Cutting planes from counting electrons and coupling spins: 6 electrons in 6 orbitals of BeC at 2.15 Å

BeC, with its nuclei 2.15 Å apart along z. We keep 6 electrons in 6 localized ROHF/cc-pVDZ orbitals of the quintet, and freeze the other 4. Filled in the mean field: 1 = σ(Be–C). Half filled: 2 = σ′(Be–C), 3 = sp(Be), 4 = px(C), 5 = py(C). Empty: 6 = σ*(Be–C).

H = Σ h_pq E_pq + ½ Σ (pq|rs)(E_pq E_rs − δ_qr E_ps), where E_pq = a_p†a_q + b_p†b_q, and a and b annihilate up and down electrons. Our bounds are for this finite model, defined by these rounded integrals, with h_pq = h_qp, (pq|rs) = (qp|rs) = (rs|pq) and all others zero. Repulsion integrals under 2 were replaced by their mean field. All energies are in millihartree.
h11 = −2707, h22 = −2341, h33 = −1357, h44 = −2305, h55 = −2305, h66 = −1793, h12 = 74, h13 = 130, h16 = 306, h23 = −46, h26 = 208, h36 = −198
(11|11) = 532, (11|22) = 468, (11|33) = 214, (11|44) = 489, (11|55) = 489, (11|66) = 425, (22|22) = 526, (22|33) = 196, (22|44) = 461, (22|55) = 461, (22|66) = 374, (33|33) = 412, (33|44) = 189, (33|55) = 189, (33|66) = 286, (44|44) = 513, (44|55) = 463, (44|66) = 371, (55|55) = 513, (55|66) = 371, (66|66) = 413
(12|12) = 88, (13|13) = 8, (14|14) = 91, (15|15) = 91, (16|16) = 72, (23|23) = 3, (24|24) = 34, (25|25) = 34, (26|26) = 63, (34|34) = 3, (35|35) = 3, (36|36) = 29, (45|45) = 25, (46|46) = 18, (56|56) = 18
(11|12) = 17, (11|13) = −40, (11|16) = −100, (11|26) = −58, (11|36) = 52, (22|12) = −60, (22|13) = −31, (22|16) = −51, (22|23) = 3, (22|26) = −83, (22|36) = 40, (33|12) = 38, (33|13) = 17, (33|16) = 17, (33|23) = −7, (33|26) = 47, (33|36) = −40, (44|12) = −35, (44|13) = −38, (44|16) = −88, (44|23) = 2, (44|26) = −69, (44|36) = 44, (55|12) = −35, (55|13) = −38, (55|16) = −88, (55|23) = 2, (55|26) = −69, (55|36) = 44, (66|12) = 49, (66|13) = −17, (66|16) = −48, (66|26) = −5, (66|36) = 31
(12|13) = 3, (12|16) = −5, (12|23) = −2, (12|26) = 42, (12|36) = 6, (13|16) = 21, (13|26) = 17, (13|36) = −6, (14|24) = −26, (14|34) = −10, (14|46) = −21, (15|25) = −26, (15|35) = −10, (15|56) = −21, (16|23) = 6, (16|26) = 43, (16|36) = −13, (23|26) = 4, (23|36) = 6, (24|34) = 3, (25|35) = 3, (26|36) = −9, (34|46) = 5, (35|56) = 5

How far can a lower bound on the energy E of the lowest quintet be raised by linear inequalities that can be derived by hand, with no new matrix conditions? The variational 2-RDM (two-electron reduced density matrix) lower bound, or bootstrap, is a semidefinite program. Its unknowns are the one- and two-body moments (expectation values), and it minimizes ⟨H⟩ under conditions that the true state meets. The moments that it finds, the minimizer, need not be those of any state. They can be taken real, and averaged over spin rotations and the changes of orbitals' signs that leave H unchanged. For an open shell, averaging over rotations makes the program smaller but the bound weaker. We start with the sum rules ⟨N⟩ = 6, ⟨E_pq N⟩ = 6⟨E_pq⟩ and ⟨S²⟩ = 6, and with ⟨O†O⟩ ≥ 0 for every O that removes two electrons (the P condition), adds two (Q) or moves one (G). At each step we try several further conditions, and keep the cheapest that gains at least nine tenths as much as the best.

For orbital 1, say, n1 = E11, m1 = 2 − n1, q1 = n1 − 1, S1 is its spin, and z1, s1 and d1 project on zero, single and double occupation. A configuration lists the number of electrons in each orbital. The upper bound comes from a truncated configuration-interaction (CI) trial state, here CI in the configurations 211110, 111111, 011112, 101112, 102111, 012111, 112110 and 121110, at −8304.005. Its main configurations, with their weights rounded down, are 211110 98.0%, 111111 0.89%, 011112 0.42%, 101112 0.26%, 102111 0.12%, 012111 0.07%. We build several such states with the help of full CI, which is affordable here, and pick one with a small error. Full CI also guides the search, by showing how much is left to gain. Numbers are computed in floating point unless they are called proved. Proved bounds are rounded outwards. Unproved energies and gains can be off by 1 in their last digit, as we round them so that they add up. Working uses the printed numbers, an expectation value given without working uses the unrounded moments, and a 0 may be a small number rounded.

Step 1. P, Q and G give −8312.456, which leaves a gap of 8.451. We show a few of the moments, rounded, in units of 10⁻⁴. We mostly pick ones that differ a lot from the trial state's, or that a test below depends on.
moment | meaning | trial state | minimizer
m1 | holes in σ(Be–C) | 240 | 468
z1 | σ(Be–C) empty | 49 | 222
q2n6 | excess electrons in σ′(Be–C) times electrons in σ*(Be–C) | −65 | 36
S1·S4 | spin correlation of σ(Be–C) and px(C) | 28 | 88
S1·S5 | spin correlation of σ(Be–C) and py(C) | 28 | 88
E61 | an electron from σ(Be–C) to σ*(Be–C) | 233 | 265
E62² | a pair from σ′(Be–C) to σ*(Be–C) | −25 | −153
Against the trial state, the minimizer changes the terms of H that move no electrons by +14.15. Among the others, it saves most on moving an electron from σ(Be–C) to σ*(Be–C) (−8.18), then a pair from σ(Be–C) to σ*(Be–C) (−4.01).

To find the numbered tests, we scan thousands of simple inequalities at the minimizer, and pick a few that it breaks, favouring short ones with a large estimated gain.

(1) While σ(Be–C) holds one electron, the other orbitals have spin 3/2 or 5/2, to make 2 in all. Then S1·S = ½(S² + S1² − (S − S1)²) is 3/2 or −1. So S1·S ≤ (3/2) s1.
⟨S1·S⟩ = ⟨¾ s1 + S1·S2 + S1·S3 + S1·S4 + S1·S5 + S1·S6⟩ = ¾(23) + (−50) + 78 + 88 + 88 + 4 ≈ 225
⟨(3/2) s1 − S1·S⟩ = (3/2)(23) − 225 = −190.5, which is impossible. The trial state gives 0.

(2) The spin of py(C) can couple to σ(Be–C) only while that holds one electron, and S1·S5 is −¾ in a singlet and ¼ in a triplet. So S1·S5 ≤ ¼ s1.
⟨¼ s1 − S1·S5⟩ = ¼(23) − 88 ≈ −82, which is impossible. The trial state gives 7.

(3) An orbital that is empty or doubly occupied acts as a spin ½ (Anderson's pseudospin), which adding a pair flips. W = ¼[(n2 − 1)(n6 − 1) − (E26² + E62²)] is a product of the pseudospins of σ′(Be–C) and σ*(Be–C). It is ¼ or −¾ if neither is singly occupied, and otherwise 0. So W ≤ ¼(1 − s2).
⟨¼(1 − s2) − W⟩ = ⟨¼ + ¼ q2 − ¼ s2 − ¼ q2n6 + ½ E62²⟩ = 2500 + ¼(36) − ¼(9830) − ¼(36) + ½(−153) = −34, which is impossible. The trial state gives 6.7. Mixing in 34/40.7 ≈ 84% of the trial state would repair it, so alone it can close at most that much of the gap.

A triangle inequality says that the probabilities of an occupation pattern on three spin orbitals and of its opposite have a nonnegative sum.
A condition's cost is its number of Lagrange multipliers: one for an equation or inequality, and r(r + 1)/2 for each spin block with r rows, which makes 2034 for P, Q and G. Its gain is the rise in the bound when we add it and solve again.
condition | cost | gain
(1) alone | 1 | 0.692
(2) alone | 1 | 0.752
(3) alone | 1 | 0.130
(1), (2) and (3) | 3 | 1.230
(1) for every choice of orbitals | 6 | 2.235
(2) for every choice of orbitals | 30 | 1.837
(3) for every choice of orbitals | 30 | 0.388
all triangle inequalities | 440 | 0.829
We keep (1) for every choice of orbitals, and the gap falls to 6.216.

Step 2.
moment | meaning | trial state | minimizer
d6 | σ*(Be–C) doubly occupied | 69 | 176
m1 | holes in σ(Be–C) | 240 | 433
m1q3 | holes in σ(Be–C) times excess electrons in sp(Be) | 33 | −120
S1·S4 | spin correlation of σ(Be–C) and px(C) | 28 | 65
E61 | an electron from σ(Be–C) to σ*(Be–C) | 233 | 337

(4) The spin of px(C) can couple to σ(Be–C) only while that holds one electron. So S1·S4 ≤ ¼ s1.
⟨¼ s1 − S1·S4⟩ = ¼(202) − 65 = −14.5, which is impossible. The trial state gives 7. So alone it can close at most 14.5/21.5 ≈ 67% of the gap.

(5) W = ¼[(n1 − 1)(n3 − 1) − (E13² + E31²)] is a product of the pseudospins of σ(Be–C) and sp(Be). It is ¼ or −¾ if neither is singly occupied, and otherwise 0. So W ≤ ¼(1 − s3).
⟨¼(1 − s3) − W⟩ = ⟨¼ − ¼ q3 − ¼ s3 + ¼ m1q3 + ½ E31²⟩ = 2500 − ¼(85) − ¼(9907) + ¼(−120) + ½(−7) = −31.5, which is impossible. The trial state gives 8.4. So alone it can close at most 31.5/39.9 ≈ 79% of the gap.

(6) An odd number of electrons in σ(Be–C) leaves a net spin. With Y = m1 + 2 q3 − 1 and T = S1 − 2 S6, Y + 2Tz is odd, so its square is at least 1, and averaging over rotations gives 3Y² + 4T² ≥ 3.
⟨Y²⟩ = ⟨5 − m1 − 4 q3 + 2 z1 − 4 s3 + 4 m1q3⟩ = 50000 − 433 − 4(85) + 2(115) − 4(9907) + 4(−120) = 9349
⟨T²⟩ = ⟨¾ s1 + 3 s6 − 4 S1·S6⟩ = ¾(202) + 3(55) − 4(21) = 232.5
⟨3Y² + 4T² − 3⟩ = 3(9349) + 4(232.5) − 30000 = −1023, which is impossible. The trial state gives 1357. So alone it can close at most 1023/2380 ≈ 43% of the gap.

condition | cost | gain
(4) alone | 1 | 0.005
(5) alone | 1 | 0.113
(6) alone | 1 | 0.063
(4), (5) and (6) | 3 | 0.155
(4) for every choice of orbitals | 30 | 0.144
(5) for every choice of orbitals | 30 | 0.311
(2) for every choice of orbitals | 30 | 0.144
(6) for every choice of orbitals | 120 | 0.063
all triangle inequalities | 440 | 0.363
The last addition has cut the gain of (2) for every choice of orbitals from 1.837 to 0.144. We keep all triangle inequalities, and the gap falls to 5.853.

Step 3.
moment | meaning | trial state | minimizer
m1 | holes in σ(Be–C) | 240 | 412
z1 | σ(Be–C) empty | 49 | 132
S2·S5 | spin correlation of σ′(Be–C) and py(C) | 2429 | 2487
E61 | an electron from σ(Be–C) to σ*(Be–C) | 233 | 347
E51² | a pair from σ(Be–C) to py(C) | 0 | −34

(7) W = S1·S3 − 3 S1·S4 vanishes unless σ(Be–C) has an unpaired electron. If only orbital 3 has one too, W ≥ −¾, and if only 4 has, W ≥ −¾. If both have, W is −½ in the quartet and ½ ± ½√13 in the doublets. So, rounding down, W ≥ −(11/8) s1.
⟨(11/8) s1 + S1·S3 − 3 S1·S4⟩ = (11/8)(148) + (−37) − 3(73) = −52.5, which is impossible. The trial state gives 138. So alone it can close at most 52.5/190.5 ≈ 28% of the gap.

(8) W = ¼[(n1 − 1)(n5 − 1) − (E15² + E51²)] is a product of the pseudospins of σ(Be–C) and py(C). It is ¼ or −¾ if neither is singly occupied, and otherwise 0. So W ≤ ¼(1 − s5).
⟨¼(1 − s5) − W⟩ = ⟨¼ − ¼ q5 − ¼ s5 + ¼ m1q5 + ½ E51²⟩ = 2500 − ¼(−13) − ¼(9983) + ¼(1) + ½(−34) = −9.25, which is impossible. The trial state gives 0.

(9) The spin of py(C) can couple to σ′(Be–C) only while that holds one electron. So S2·S5 ≤ ¼ s2.
⟨¼ s2 − S2·S5⟩ = ¼(9911) − 2487 = −9.25, which is impossible. The trial state gives 60. So alone it can close at most 9.25/69.25 ≈ 13% of the gap.

condition | cost | gain
(7) alone | 1 | 0.017
(8) alone | 1 | 0.019
(9) alone | 1 | 0.021
(7), (8) and (9) | 3 | 0.051
(4), (5) and (6) | 3 | 0.163
(8) for every choice of orbitals | 30 | 0.244
(9) for every choice of orbitals | 30 | 0.329
(5) for every choice of orbitals | 30 | 0.244
(7) for every choice of orbitals | 120 | 0.021
We keep (9) for every choice of orbitals, and the gap falls to 5.524.

Step 4.
moment | meaning | trial state | minimizer
m1 | holes in σ(Be–C) | 240 | 414
n6 | electrons in σ*(Be–C) | 247 | 399
q5 | excess electrons in py(C) | 0 | −23
E61 | an electron from σ(Be–C) to σ*(Be–C) | 233 | 288
E65² | a pair from py(C) to σ*(Be–C) | 0 | −22
Against the trial state, the minimizer changes the terms of H that move no electrons by +10.59. Among the others, it saves most on moving an electron from σ(Be–C) to σ*(Be–C) (−7.36).

(10) W = ¼[(n5 − 1)(n6 − 1) − (E56² + E65²)] is a product of the pseudospins of py(C) and σ*(Be–C). It is ¼ or −¾ if neither is singly occupied, and otherwise 0. So W ≤ ¼(1 − s5).
⟨¼(1 − s5) − W⟩ = ⟨¼ + ¼ q5 − ¼ s5 − ¼ q5n6 + ½ E65²⟩ = 2500 + ¼(−23) − ¼(9967) − ¼(10) + ½(−22) = −11, which is impossible. The trial state gives 0.

condition | cost | gain
(10) alone | 1 | 0.026
(10) for every choice of orbitals | 30 | 0.171
(8) for every choice of orbitals | 30 | 0.171
(5) for every choice of orbitals | 30 | 0.171
We keep (10) for every choice of orbitals, and the gap falls to 5.353.

One more scan finds no promising inequality that differs much from the earlier tests, so we stop.

Erdahl's T1 condition is ⟨O†O + OO†⟩ ≥ 0 for any sum O of products of three annihilators. The three-body terms cancel. T2 is like T1, but for products of a creator followed by two annihilators. T2′ extends T2 by letting each of its two squares add its own single annihilators, on any of the same orbitals, to O.
These four additions cost 506, and close 37% of the gap. Leaving out each addition in turn would lose 0.526, 0.380, 0.256 and 0.171. For comparison, P, Q and G would leave 1.009 with all of T1 at a cost of 2695, or 0.488 with all of T2′ at a cost of 30201. On top of all of T2′, our inequalities would still gain 0.018, so it doesn't imply them all.

For the member of the multiplet with Sz = S, which S₊ annihilates, instead of the average over rotations, P, Q and G alone would cost 5772 and leave an energy gap of 0.268.

For the conditions that we kept, the Lagrange multipliers write H as a constant plus terms with nonnegative expectation values (a sum-of-squares certificate, too long to print). Rounding them and the trial state, checking in exact arithmetic and rounding the result outwards proves −8309.359 ≤ E ≤ −8304.005.
Evaluating the certificate in the trial state shows where the remaining gap is, rounded so as to add up: 0.369 in P, 1.137 in Q, 2.837 in G, 0.555 in (1) for every choice of orbitals, 0.099 in all triangle inequalities, 0.295 in (9) for every choice of orbitals and 0.061 in (10) for every choice of orbitals. Full CI gives −8304.273, so 0.268 of the gap is the trial state's own error.